Delsarte–Yudin bounds for 34 pure states on ℂP² with the Gaussian core exp(−4r²)

N = 34 pure states of a system with 3 levels act as classical particles. Unit vectors x and y have the distance r = √(1 − |⟨x,y⟩|²). The energy E sums exp(−4r²) over all 561 pairs, and E₀ is its minimum.

Bounds are rounded outwards (lower ones down, upper ones up). Gaps come from the printed bounds, and shares of the gap are rounded so that they add up.

With t = |⟨x,y⟩|², a pair has f(t) = exp(4t − 4). The zonal polynomials of ℂP² are P₁ = (3t − 1)/2, P₂ = (10t² − 8t + 1)/3, P₃ = (35t³ − 45t² + 15t − 1)/4, P₄ = (126t⁴ − 224t³ + 126t² − 24t + 1)/5, … By the addition theorem, each structure factor S_k = 1 + (1/17) Σ_pairs P_k(t) is a sum of squares. For h = Σ c_k P_k,
E = 578 c₀ − 17 h(1) + Σ_pairs (f − h) + 17 Σ_(k≥1) c_k S_k,
so E₀ ≥ 578 c₀ − 17 h(1) if h ≤ f and c₁, c₂, … ≥ 0.

Where should h touch f? The uniform moments are ⟨t^j⟩ = 1/3, 1/6, 1/10, 1/15, … If S₁ to S_m vanished, a particle's 33 partners would have Σ t^j = 34⟨t^j⟩ − 1 = 31/3, 14/3, 12/5, 19/15, … up to j = m. Rule m, the Gauss or Radau quadrature for these sums, puts w partners at each root t of a polynomial. As f's derivatives are nonnegative, its Hermite interpolant there is an h ≤ f. Each has c_k ≥ 0, and proves E₀ ≥ 17 Σ w f. The last column is the rule's own 1 + Σ w P_(m+1)(t), which no real configuration can make negative. All entries are calculated from the unrounded t and w.
m | polynomial | t (w) | f(t) | lower bound | S_(m+1)
1 | 99t − 31 | 0.313 (33) | 0.06409 | 35.9 | −4.8
2 | t(31t − 14) | 0 (10.12), 14/31 (22.88) | 0.01832, 0.1115 | 46.52 | −2.6
3 | 125t² − 82t + 8 | 0.119 (17.68), 0.537 (15.32) | 0.02951, 0.1568 | 49.710 | 0.23
At m = 4 the rule needs w = −2.8 at t = 0. Rule 3 has S₅ = 3.4, S₆ = 0.14, S₇ = 0.13, S₈ = 1.6, S₉ = 0.98, and nothing negative up to k = 16, so by duality those degrees add nothing.

For an explicit h of degree 3, round the nodes to 0.1, 0.1, 0.55, 0.55 (doubled where h is tangent). Calculated unrounded and shown to 6 decimals, f's divided differences are
order 0: 0.027324, 0.027324, 0.165299, 0.165299
order 1: 0.109295, 0.306611, 0.661196
order 2: 0.438481, 0.787965
order 3: 0.77663
h = 0.027324 + 0.109295(t − 0.1) + 0.438481(t − 0.1)² + 0.77663(t − 0.1)²(t − 0.55)
= 0.016508 + 0.114794t − 0.143991t² + 0.77663t³
= 0.108437 + 0.310386 P₁ + 0.25636 P₂ + 0.088758 P₃.
Here f − h = (t − 0.1)²(t − 0.55)² f⁽⁴⁾(ξ)/24 ≥ 0, h(1) = 0.76394 and E₀ ≥ 49.68.

The best of 1000 numerical descents has, numerically, 12 kinds of site, with t from 0.021 to 0.622. Its verified energy gives 49.710 ≤ E₀ ≤ 49.901. Random positions average 63.70, so the correlation energy (the amount that the upper bound saves) is 13.80. Relative to the correlation energy, the gap is 101% at degree 1, 25% at 2 and 1.4% at 3.

Of the remaining gap of 0.191, Σ (f − h) supplies 79.6% (all shares are uncertified, and from unrounded values). Here the trial's pairs are assigned to the relaxed optimum's nearest shell in t:
r | partners, relaxed | partners, trial | share of gap
0.681 | 15.3 | 14.82 | 37.1%
0.938 | 17.7 | 18.18 | 42.5%
The S_k supply 20.4%. Forbidding P_k at degree 3 adds the last column to the relative gap. A 0 means zero within the solvers' tolerance.
k | c_k | relaxed S_k | trial S_k | share of gap | loss
1 | 0.309 | 0 | 0.00010 | 0.3% | 260%
2 | 0.253 | 0 | 0.0031 | 7.0% | 100%
3 | 0.0888 | 0 | 0.016 | 13.1% | 23%

No slack term can exceed the gap, so a ground state has every r ≥ 0.16 (by interval bounds on the last f − h; the trial's least is 0.615) and S₁ ≤ 0.191/(17c₁) ≤ 0.037.